Entropy of the five-colouring problem on the dice lattice

The infinite dice lattice has sites A, B and C in each cell (x,y). The bonds are A–B, A–B(−1,0), A–B(0,−1), B–C, B–C(−1,0), B–C(0,−1) and their translates, where a bare letter means cell 0. Each site has one of the colours a, b, c, d, e, and δᵢⱼ is 1 for equal colours and 0 otherwise. The Boltzmann weight has a factor (1 − δᵢⱼ) for each bond. Z sums these weights on a box of N sites with free boundaries. Bound p = lim (ln Z)/N, the entropy per site.

Bounds are rounded outwards (lower ones down, upper ones up). Gaps and percentages come from the printed numbers.

Give the states a, b, c, d, e independent probabilities (1/3, 0, 1/3, 1/3, 0) on A and C; (0, 1/2, 0, 0, 1/2) on B, which breaks no exclusion. No state has an entropy above p, so p ≥ 0.9634.

Order the sites by y, then x, then letter, and write the weight as a product of one factor W per site, which depends on that site and on a few earlier ones, its shield. Summing over the last site turns its W into a number R(shield), and so on backwards, so each site multiplies Z by between min R and max R. Moving a positive factor from some sites in one W to their translates in another leaves p unchanged, and can make R more even. Each site is numbered 0, and its shield 1, 2, … is the first k of its list, but always includes those before the semicolon, with which it interacts.
A: B(−1,0), B(0,−1); C(−1,0), C(0,−1), B(1,−1), C(1,−1), B(2,−1), C(2,−1)
B: A, C(−1,0), C(0,−1); B(1,−1), C(1,−1), B(2,−1), B(−1,0), C(2,−1)
C: B; C(1,−1), B(2,−1), B(1,−1), C(2,−1), C(−1,0), B(3,−1), B(−1,0)
Shield states are listed up to permuting the colours. States that break an exclusion within the shield cannot occur, and are left out.

With nothing moved, only the sites that interact with site 0 matter.
A: W = (1 − δ₀₁)(1 − δ₀₂), so R(aa) = 4, R(ab) = 3.
B: W = (1 − δ₀₁)(1 − δ₀₂)(1 − δ₀₃), so R(aaa) = 4, R(aab) = R(aba) = R(abb) = 3, R(abc) = 2.
C: W = (1 − δ₀₁), and R = 4 always.
Hence 3 × 2 × 4 ≤ e^(3p) ≤ 4 × 4 × 4, and 1.059 ≤ p ≤ 1.387.

At k = 2, move factors from 2,3 of B to 0,2 of C.
A: W = (1 − δ₀₁)(1 − δ₀₂), so R(aa) = 4, R(ab) = 3.
B: W = (1 − δ₀₁)(1 − δ₀₂)(1 − δ₀₃) · (3/4)^δ₂₃, so R(aaa) = R(aab) = R(aba) = 4×3/4 = 3, R(abb) = 3×3/4 = 9/4, R(abc) = 2.
C: W = (1 − δ₀₁) · (4/3)^δ₀₂, so R(aa) = 4, R(ab) = 4/3 + 3 = 13/3.
Hence 3 × 2 × 4 ≤ e^(3p) ≤ 4 × 3 × 13/3, and 1.059 ≤ p ≤ 1.318.

At k = 4, move factors from 1,2 of A to 0,4 of B; 2,3 of A to 4,0 of C; 1,2 of B to 0,3 of A; 1,3 of B to 0,4 of A and 2,3 of B to 0,2 of C.
A: With the exclusion already obeyed on 1–3 and 2–4, W = (1 − δ₀₁)(1 − δ₀₂) · (4/5)^(−δ₀₃ − δ₀₄ + δ₁₂) · (10/9)^δ₂₃, so R(aabb) = 5/4 + 3×4/5 = 73/20, R(aabc) = 18/5, R(abba) = 10/3, R(abbc) = 65/18, R(abca) = 5/4 + 2 = 13/4, R(abcc) = 57/16, R(abcd) = 7/2.
B: With the exclusion already obeyed on 3–4, W = (1 − δ₀₁)(1 − δ₀₂)(1 − δ₀₃) · (5/4)^(δ₀₄ − δ₁₂ − δ₁₃ − δ₂₃), so R(aaab) = 16/25 + 3×64/125 = 272/125, R(aaba) = R(abab) = R(abba) = 3×4/5 = 12/5, R(aabc) = R(abac) = R(abbc) = 1 + 2×4/5 = 13/5, R(abca) = R(abcb) = 2, R(abcd) = 5/4 + 1 = 9/4.
C: With the exclusion already obeyed on 2–3 and 2–4, W = (1 − δ₀₁) · (9/10)^δ₀₄ · (5/4)^δ₀₂, so R(aabb) = R(aabc) = 9/10 + 3 = 39/10, R(abaa) = R(abca) = 5/4 + 3 = 17/4, R(abac) = R(abcc) = R(abcd) = 5/4 + 9/10 + 2 = 83/20.
Hence 13/4 × 2 × 39/10 ≤ e^(3p) ≤ 73/20 × 13/5 × 17/4, and 1.077 ≤ p ≤ 1.233.

Next, arbitrary moved factors are optimized for each side separately, the lower one by a local search. The upper bound is then the Markov entropy decomposition, which replaces the entropy per site by that of a site given its shield. Gaps are relative to Δ ≈ 1.18, the midpoint of the best bounds.
k | shield states | p ≥ | p ≤ | gap/Δ | time
1 | 8 | 1.059 | 1.387 | 28% | 0.2 s
2 | 9 | 1.065 | 1.318 | 21% | 0.2 s
3 | 11 | 1.075 | 1.316 | 20% | 0.3 s
4 | 24 | 1.120 | 1.201 | 6.9% | 0.4 s
5 | 67 | 1.163 | 1.201 | 3.2% | 0.6 s
6 | 218 | 1.168 | 1.189 | 1.8% | 3 s
7 | 714 | 1.171 | 1.185 | 1.2% | 0.6 s
8 | 2,706 | 1.1755 | 1.1837 | 0.69% | 5 s

Adding C(0,−1) for A, B(1,−1) for B and B(1,−1) for C at k = 4 divides the gap by 3.0, while adding C(−1,0) for A and B(2,−1) for C at k = 3 removes 4.7% of it. The Bethe approximation, 1.1632, lies 1.0% of Δ below the best lower bound. At k = 6, the upper bound is 1.387 with nothing moved, no better with one-site factors, 1.214 with pairs, 1.193 with triples and 1.189 with four-site factors, as with all factors.